The 2pσ level of CH⁶⁺ at R = 2 bohr

An electron in ℝ³ has H = −½Δ − 6/r_A − 1/r_B in atomic units, with A and B fixed 2 apart. In ξ = (r_A+r_B)/2 and η = (r_B−r_A)/2, 2pσ has axial angular momentum m = 0, no node in ξ and one node in η. We enclose the 2pσ eigenvalue E.

Bounds are rounded outwards (lower ones down, upper ones up). Gaps and percentages come from the printed numbers, unless stated otherwise.

At R = 0 the level is the 2p state of charge 7, at −49/8. 1sσ and 2pσ never cross, so at large R they end at −18 (n = 1 on A) and −9/2 (n = 2 on A), 2pσ with parabolic numbers n₁ = 0, n₂ = 1. The multipole series −9/2 − 1/R − 1/(2R²) − 1/(6R³) estimates −5.146, without proof.

With E = −(1/2)p², 2r_Ar_B(H−E) splits into
X = −∂(ξ²−1)∂ + p²(ξ²−1) − 14ξ on ξ > 1 and Y = −∂(1−η²)∂ + p²(1−η²) − 10η on |η| < 1.
Let α be X's lowest eigenvalue, and β Y's second. Both grow with p, and they cancel at the p of 2pσ. So any p and λ with α ≥ λ ≥ −β prove E ≥ −(1/2)p², and the reverse inequalities prove the reverse.

For a lower bound take p = 3.23 and λ = −8.85, and put ν = 14/2p = 700/323 and x = 6.46(ξ−1). Expand in Laguerre functions, f = e^(−x/2) Σ cₖLₖ(x). X is the diagonal 12.92(k+1/2) − ν(ν−1) − 14, plus D†D with D = x d/dx + x/2 − 377/323. D†D is a sum of squares that link neighbouring k. Dropping the squares that reach k ≥ 2 can only lower X + 8.85. It leaves a diagonal tail ≥ 24.6 and this form, exact in the proof and rounded here:
−1.219c₀² + 11.70c₁² + (1.167c₀ + c₁)².
Gaussian elimination, here and below on the exact form, gives the pivots 0.143 (c₀), 3.16 (c₁). Each negative one counts an eigenvalue under λ, and with no negative pivot, α ≥ −8.85.

On series Σ (2l+1)uₗPₗ(η) of Legendre polynomials, Y − 8.85 has the form Σ [(2l+1)(l²+l−18.85)uₗ² + 10(l+1)(uₗ−uₗ₊₁)² + 10.4329(l+1)(l+2)(uₗ−uₗ₊₂)²/(2l+3)]. Dropping the squares that reach l ≥ 7 leaves a tail ≥ 37.15 and this symmetric 7×7 band matrix:
l | diagonal | to l+1 | to l+2 | pivot
0 | −1.895 | −10 | −6.955 | −1.89
1 | −8.031 | −20 | −12.52 | 44.7
2 | 10.59 | −30 | −17.88 | 29.9
3 | 57.75 | −40 | −23.18 | 32.8
4 | 146.7 | −50 | −28.45 | 43.2
5 | 255.8 | −60 | – | 56.1
6 | 389.4 | – | – | 120
With one negative pivot, β ≥ 8.85 and E ≥ −(1/2)(3.23)² ≥ −5.217.

For an upper bound keep every square, but set the coefficients with k ≥ 2 or l ≥ 7 to zero, which can only raise α and β. At p = 3.2, λ = −8.85 and ν = 35/16, X + 8.85 gives
−1.348c₀² + 11.45c₁² + (1.188c₀ + c₁)² + (0.1875c₁)²,
which is about −1.0 at (c₀, c₁) = (7, −1), so α < −8.85. Y − 8.85 gives Σ [(2l+1)(l²+l−18.85)uₗ² + 10(l+1)(uₗ−uₗ₊₁)² + 10.24(l+1)(l+2)(uₗ−uₗ₊₂)²/(2l+3)]:
l | diagonal | to l+1 | to l+2 | pivot
0 | −2.023 | −10 | −6.827 | −2.02
1 | −8.262 | −20 | −12.29 | 41.2
2 | 10.13 | −30 | −17.55 | 28.6
3 | 57.09 | −40 | −22.76 | 30.0
4 | 145.8 | −50 | −27.93 | 30.7
5 | 288.5 | −60 | – | −7.33
6 | 497.1 | – | – | 3307
With 2 negative pivots, β < 8.85 and E < −5.120.

Keeping N Laguerre and L Legendre terms, and tuning p, gives these bounds on E. The spreads are the distances between the two bounds on α, and on β, at the true p.
N | L | α spread | β spread | lower | upper | gap/(−E) | time
0 | 0 | – | – | −59.3 | none | – | 6 ms
2 | 3 | 0.0003 | 10 | −18.5 | −4.1 | 279% | 7 ms
2 | 5 | 0.0003 | 2 | −6.03 | −5.04 | 19% | 9 ms
2 | 7 | 0.0003 | 0.05 | −5.188 | −5.162 | 0.50% | 7 ms
2 | 9 | 0.0003 | 0.0003 | −5.16462 | −5.16436 | 0.0050% | 6 ms
3 | 11 | 9×10⁻⁷ | 5×10⁻⁷ | −5.16438385 | −5.16438322 | 1.2×10⁻⁵% | 6 ms
4 | 13 | 1×10⁻⁸ | 3×10⁻¹⁰ | −5.1643833092 | −5.1643833037 | 1.1×10⁻⁷% | 9 ms
The first row, with no squares, solves 2p + 7/p − 49/p² = 22. With long cuts but one whole group of squares omitted, the bound is −19.8 without 10(1−η) (283% too low), −19.3 without p²(1−η²) (274% too low) and −5.67 without D†D (9.8% too low). The estimate −5.146 was 0.36% too high.

Uncertified, the eigenfunctions of X and Y for 2pσ have ⟨ξ⟩ = 1.187, ⟨ξ²⟩ = 1.443, ⟨η⟩ = 0.425 and ⟨η²⟩ = 0.338. So ⟨1/r_A⟩ = (1.187 + 0.425)/(1.443 − 0.338) = 1.46, ⟨1/r_B⟩ = (1.187 − 0.425)/(1.443 − 0.338) = 0.690. Their unrounded values give ⟨−½Δ⟩ = 4.27 and, by the virial theorem, dE/dR = 0.45.

Changing the number of ξ nodes from 0, cuts that reach a gap of 0.01% before rounding give:
level | ξ, η nodes | p | N | L | E
2pσ | 0, 1 | 3.2 | 2 | 9 | [−5.1647, −5.1643]
3pσ | 1, 1 | 2.2 | 4 | 8 | [−2.4282, −2.4280]
4pσ | 2, 1 | 1.7 | 5 | 8 | [−1.4058, −1.4057]
5pσ | 3, 1 | 1.4 | 6 | 7 | [−0.91529, −0.91524]
6pσ | 4, 1 | 1.1 | 10 | 7 | [−0.64289, −0.64287]
Written as −49/(2(n−δ)²), their midpoints have the quantum defects δ ≈ −0.178, −0.177, −0.175, −0.174 and −0.173.